Four polarized electrons on a sphere around a monopole

Four polarized electrons move on a continuous sphere of radius R = 0.5 bohr, pierced evenly by eight flux quanta (all Landau levels, no Zeeman term). In units of R and ħ²/mR², and with kinetic momenta π, H = Σ½πᵢ² + ΣV over six pairs, with V = 0.5/r along the chord r. E is the lowest level with L = 7.

Bounds are rounded outwards (lower ones down, upper ones up). Gaps come from the printed numbers.

Shells l = 4, 5, 6, 7, … have energies 2, 7, 13, 20, … This symmetry first occurs in the configuration (4)⁴, and has 1, 7, 13, 8, 10, 31, 8, … multiplets at kinetic energies 8, 13, 18, 19, 23, 24, 26, … So r ≤ 2 gives E ≥ 8 + 6 × 0.25 = 9.5.

In Legendre polynomials 1/r = ΣPₖ and r = 4/3 − (4/5)P₁ − (4/21)P₂ − (4/45)P₃ − (4/77)P₄ − … By exchange symmetry and angular momentum J, that state and the first of some other symmetries have these numbers of pairs.
pair | J | ⟨1/r⟩ = ⟨P₀⟩ + ⟨P₁⟩ + … | ⟨r⟩ | L = 7 | L = 8 | L = 5 | L = 3
(4)², antisymmetric | 1 | 1 − 19/25 + 119/275 − 49/275 + 7/143 + … = 228/425 | 3024/1615 | 1/10 | 19/30 | 8/15 | 5/6
(4)², antisymmetric | 3 | 1 − 14/25 + 334/3025 + 191/3025 − 73/1573 + … ≈ 0.57654 | 1.7568 | 628/495 | 364/495 | 322/165 | 47/33
(4)², antisymmetric | 5 | 1 − 1/5 − 133/605 + 49/605 + 581/20449 + … ≈ 0.67882 | 1.5269 | 529/234 | 337/234 | 47/39 | 13/6
(4)², antisymmetric | 7 | 1 + 8/25 − 392/3025 − 392/3025 − 784/20449 + … ≈ 1.0171 | 1.1157 | 339/143 | 1369/429 | 991/429 | 52/33
For L = 7, first order is 8 + 0.5 × (0.0536 + 0.7314 + 1.5346 + 2.4112), so E ≤ 10.366. Bazley's V ≥ Π(ΠV⁻¹Π)⁻¹Π, with Π projecting on this configuration, puts 1/⟨r⟩ for ⟨1/r⟩, giving 8 + 0.5 × (0.0534 + 0.7222 + 1.4806 + 2.1248) ≈ 10.191. The untouched levels start at 13, so E ≥ 10.190.

Projecting V + c on all products under a kinetic cut leaves the others above cut − 6c. For example 1/(V + 4.4) ≈ 0.206 − 0.0169P₁ − 0.0141P₂ − 0.0120P₃ − … Against Rayleigh–Ritz there, relative to the Coulomb shift 2.35:
cut | multiplets | c | lower | upper | gap | time
18 | 8 | 1.2 | 10.326 | 10.355 | 1.2% | 70 ms
24 | 39 | 2.2 | 10.341 | 10.353 | 0.51% | 0.24 s
30 | 117 | 3.2 | 10.3459 | 10.3518 | 0.25% | 0.68 s
37 | 261 | 4.4 | 10.3480 | 10.3515 | 0.15% | 18 s (with set-up for all rows)
At the last cut c = 0 would give 10.3375. Altogether 10.3480 ≤ E ≤ 10.3515. In the trial state's main configurations, the projected (and trial) state has weight 0.998 (0.998) in (4)⁴ and 0.002 (0.002) in (4)³(5), and its pairs average P₁ ≈ −0.091 (−0.091), P₂ ≈ −0.107 (−0.107) and P₃ ≈ −0.009 (−0.009).

The same method encloses those other symmetries' lowest levels.
symmetry | first in | first order | lowest level | against E
L = 8 | (4)⁴ | 8 + 0.5 × (0.3398 + 0.4240 + 0.9776 + 3.2457) ≈ 10.494 | [10.4704, 10.4755] | 0.1189 to 0.1275 above
L = 5 | (4)⁴ | 8 + 0.5 × (0.2861 + 1.1251 + 0.8181 + 2.3495) ≈ 10.289 | [10.2710, 10.2767] | 0.0713 to 0.0805 below
L = 3 | (4)⁴ | 8 + 0.5 × (0.4471 + 0.8211 + 1.4708 + 1.6027) ≈ 10.171 | [10.1610, 10.1652] | 0.1828 to 0.1905 below